Weighted clusters for the spin-1/2 Heisenberg model in a field on the J₁–J₂–J₃ square lattice, J = (1, 1, 0.2), h = 1.2

Spins 1/2 sit on the infinite J₁–J₂–J₃ square lattice. Its 2D cell has one site (A), and A(1,0) is A shifted by (1,0) cells. Each cell's six bonds form three symmetry classes:
class 1, J₁ = 1: A–A(1,0), A–A(0,1) (first neighbours, making a connected net)
class 2, J₂ = 1: A–A(1,1), A–A(1,−1) (second neighbours, making separate nets)
class 3, J₃ = 0.2: A–A(2,0), A–A(0,2) (third neighbours, making separate nets)
H = Σ J Sᵢ·Sⱼ − h Σ Sᶻᵢ counts each bond once, with h = 1.2 and ħ = 1. Bound the ground-state energy per site, e.

Bounds are rounded outwards (lower ones down, upper ones up). Unless stated otherwise, gaps and percentages come from the printed numbers.

Let c₁, c₂, c₃ be the means of ⟨S·S⟩ over each class and m that of ⟨Sᶻ⟩ over the sites. Then e = 2c₁ + 2c₂ + 0.4 c₃ − 1.2 m. Let each bond take the field (3/22)|J| from each end. One bond splits by its total Sᶻ, with levels −0.75, 0.25, 5/44, 17/44 in classes 1 and 2; −0.15, 0.05, 1/44, 17/220 in class 3. Term by term, e ≥ −4 × 0.75 − 2 × 0.15 = −3.3000.

Any state bounds e from above. These repeat a unit along the given cell vectors, perhaps with commuting or disjoint gates on top, so that interval arithmetic can evaluate them on the infinite lattice.
optimized unit | repeated by | e ≤
two unentangled spins | (1,0) (0,2) | −0.46 + 10⁻⁶
two spins with 12 commuting gates exp(−iθSᶻSᶻ), one a bond, in local axes | (1,0) (0,2) | −0.6153
one 16-site cluster | (3,2) (2,−4) | −0.5892
one 16-site cluster joined by three 4-site gates | (3,2) (2,−4) | −0.6265

For Anderson's cluster bound, spread one cell's total couplings, 2 for c₁, 2 for c₂, 0.4 for c₃ and −1.2 for m, over the matching terms in a cluster, to make an operator W. Averaged over its symmetry copies, ⟨W⟩ = e in the ground state, so e ≥ λ for its lowest eigenvalue λ. The weights can be tuned, and other terms added with weights that cancel over equivalent places, since neither changes that average. These are six of 50 clusters tried with tuned weights, each the best trade-off of bound and simplicity in its size range, except V, picked as a weaker contrast:
I, a triangle with three of its 18 neighbours: A, A(1,0), A(0,−1), A(1,−1), A(1,1), A(−1,−1)
II, a tetrahedron with four of its 20 neighbours: A, A(1,0), A(−1,0), A(0,−1), A(1,−1), A(−1,−1), A(1,1), A(−1,1)
III, A with nine of its twelve neighbours: A, A(−1,0), A(1,0), A(0,1), A(0,−1), A(−1,1), A(−1,−1), A(−2,0), A(1,1), A(1,−1)
IV, a square with eight of its 24 neighbours: A, A(1,0), A(1,2), A(0,2), A(0,1), A(1,1), A(−1,1), A(2,1), A(−1,0), A(2,0), A(−1,2), A(2,2)
V, a tetrahedron with eight of its 21 neighbours: A, A(2,0), A(1,1), A(1,−1), A(0,1), A(0,−1), A(2,1), A(2,−1), A(−1,0), A(3,0), A(1,2), A(1,−2)
VI, a class-2 bond with twelve of its 16 neighbours: A, A(1,1), A(1,0), A(0,1), A(−1,−1), A(2,2), A(−1,0), A(0,−1), A(2,1), A(1,2), A(2,0), A(1,−1), A(−1,1), A(0,2)

The table has certified lower bounds on e, with the number of free weights in brackets. The gap is from a row's best bound to the best trial state's energy, relative to that energy's magnitude, 0.6265.
cluster | sites | bonds by class | equal weights | tuned weights | added pair terms | added three-site terms | gap | seconds
I | 6 | 6+4+2 | −1.1378 | −0.8940 (7) | −0.8906 (15) | −0.8786 (32) | 40% | 0.5
II | 8 | 9+6+5 | −1.0489 | −0.7847 (13) | −0.7761 (35) | −0.7659 (120) | 22% | 2
III | 10 | 13+10+7 | −0.9475 | −0.7475 (22) | −0.7428 (62) | −0.7325 (258) | 17% | 45
IV | 12 | 17+12+10 | −0.9212 | −0.7338 (13) | −0.7301 (41) | −0.7208 (185)* | 15% | 54
V | 12 | 12+12+6 | −0.9462 | −0.9235 (5) | −0.8915 (15) | −0.8872 (57) | 42% | 6
VI | 14 | 20+16+12 | −0.8521 | −0.7281 (16) | −0.7218 (56) | not run | 15% | 47
A * marks a search that stopped early. On IV, tuned weights close 64% of the gap from −0.9212, added pair terms 1.3% and added three-site terms 3.2%. The 10 sites of III beat the 12 of V by 0.1547.

Number the sites of IV from 1 to 12. Each row's terms share its weight evenly.
for | terms | equal weight | mean in a ground state of that W | tuned weight
c₁ | 1–2, 3–4 | 4/17 | 0.023 | 0.172
c₁ | 1–5, 2–6, 3–6, 4–5 | 8/17 | −0.079 | 0.836
c₁ | 1–9, 2–10, 3–12, 4–11 | 8/17 | 0.141 | 0.166
c₁ | 5–6 | 2/17 | 0.043 | 0.344
c₁ | 5–7, 6–8 | 4/17 | 0.044 | 0.321
c₁ | 7–9, 7–11, 8–10, 8–12 | 8/17 | −0.162 | 0.161
c₂ | 1–6, 2–5, 3–5, 4–6 | 2/3 | −0.352 | 0.991
c₂ | 1–7, 2–8, 3–8, 4–7 | 2/3 | −0.469 | 0.148
c₂ | 5–9, 5–11, 6–10, 6–12 | 2/3 | −0.343 | 0.861
c₃ | 1–4, 2–3 | 0.08 | 0.244 | 0.092
c₃ | 1–10, 2–9, 3–11, 4–12 | 0.16 | 0.169 | 0.171
c₃ | 5–8, 6–7 | 0.08 | 0.178 | 0.031
c₃ | 9–11, 10–12 | 0.08 | 0.248 | 0.106
m | 1, 2, 3, 4 | −0.4 | 0.271 | −0.324
m | 5, 6 | −0.2 | −0.233 | −0.627
m | 7, 8 | −0.2 | −0.171 | −0.076
m | 9, 10, 11, 12 | −0.4 | 0.431 | −0.173
Equal weights let m be −0.233 on site 5 but 0.431 on the equivalent site 9. Tuning gives these two terms the weights −0.31 and −0.043, and both means become 0.080 in a mixture of the tuned W's lowest states. For total Sᶻ = −1, 0, 1, 2, 3, W's lowest levels are −0.7337, −0.7336, −0.7339, −0.7338, −0.7326, and no other sector goes below the least of them. With these rounded weights, interval Cholesky factorization proves W ≥ −0.7340, so e ≥ −0.7340. The table's −0.7338 comes from a separate certificate, with the weights tuned to seven decimals.

That optimum still tells apart operators that the lattice makes equivalent. Added terms equalize the sets (a), (b) and (c) in turn, each the best of up to four tried, using seven of the 28 further free weights.
set | added terms | mean just before its turn | weight
(a) | Sᶻ₁Sᶻ₄, Sᶻ₂Sᶻ₃ | 0.001 | −0.027
(a) | Sᶻ₁Sᶻ₁₀, Sᶻ₄Sᶻ₁₂, Sᶻ₂Sᶻ₉, Sᶻ₃Sᶻ₁₁ | 0.005 | −0.045
(a) | Sᶻ₅Sᶻ₈, Sᶻ₆Sᶻ₇ | 0.041 | 0.082
(a) | Sᶻ₉Sᶻ₁₁, Sᶻ₁₀Sᶻ₁₂ | 0.005 | −0.01
(b) | SˣSˣ + SʸSʸ on 7–8 | −0.049 | −0.015
(b) | SˣSˣ + SʸSʸ on 9–10, 11–12 | 0.012 | 0.015
(c) | Sᶻ₁Sᶻ₃, Sᶻ₂Sᶻ₄ | 0.045 | 0.031
(c) | Sᶻ₁Sᶻ₈, Sᶻ₄Sᶻ₈, Sᶻ₂Sᶻ₇, Sᶻ₃Sᶻ₇ | 0.022 | 0.017
(c) | Sᶻ₂Sᶻ₁₂, Sᶻ₃Sᶻ₁₀, Sᶻ₄Sᶻ₉, Sᶻ₁Sᶻ₁₁ | 0.034 | −0.023
(c) | Sᶻ₅Sᶻ₁₀, Sᶻ₅Sᶻ₁₂, Sᶻ₆Sᶻ₉, Sᶻ₆Sᶻ₁₁ | 0.019 | −0.025
The 17 earlier weights are now 0.163, 0.82, 0.163, 0.337, 0.341, 0.176, 0.989, 0.164, 0.847, 0.113, 0.183, 0.001, 0.103, −0.329, −0.626, −0.087, −0.158. With this rounding, W ≥ −0.7319, so e ≥ −0.7319, a gain of 0.0021. With unrounded weights, the three steps bring 70%, 17% and 12% of the gain (99% in all, owing to rounding). The table's −0.7301 comes from a separate certificate, with all 41 free weights tuned to seven decimals.

The best lower bound is the table's entry for IV with added three-site terms, whose certificate isn't printed. So −0.7208 ≤ e ≤ −0.6265, which is 0.1665 to 0.2608 below the unentangled state's −0.46. Diagonalizing 16 sites with periods (3,2) (2,−4) gives an uncertified −0.6713.
uncertified mean | optimum of cluster IV | best trial state | difference × coefficient in e
c₁ | −0.0381 | −0.0394 | −0.0026
c₂ | −0.3169 | −0.2647 | 0.1044
c₃ | 0.1823 | 0.1829 | 0.0002
m | 0.0695 | 0.0763 | −0.0082
The last column adds up to 0.0938, which differs from cluster IV's gap of 0.0943 as its optimum's means are only approximate.

Retuning cluster IV, without added terms, at other values of h gives these bounds, beside its uncertified means:
h | e ≥ | c₁ | c₂ | c₃ | m
0.45 | −0.6932 | −0.05 | −0.33 | 0.19 | 0.03
0.7 | −0.7026 | −0.05 | −0.33 | 0.19 | 0.05
0.95 | −0.7161 | −0.04 | −0.32 | 0.19 | 0.06
1.45 | −0.7558 | −0.03 | −0.31 | 0.20 | 0.10
1.7 | −0.7821 | −0.03 | −0.30 | 0.20 | 0.11
2.2 | −0.8474 | −0.02 | −0.29 | 0.20 | 0.15
Used as a trial state at another h, the original ground state has energy e + (−m)(h − 1.2), which can't be below that row's bound. Since e ≤ −0.6265, h = 2.2 gives m ≤ (−0.8474 + 0.6265)/(−1) ≤ 0.221 and h = 0.45 gives m ≥ (−0.6932 + 0.6265)/0.75 ≥ −0.089.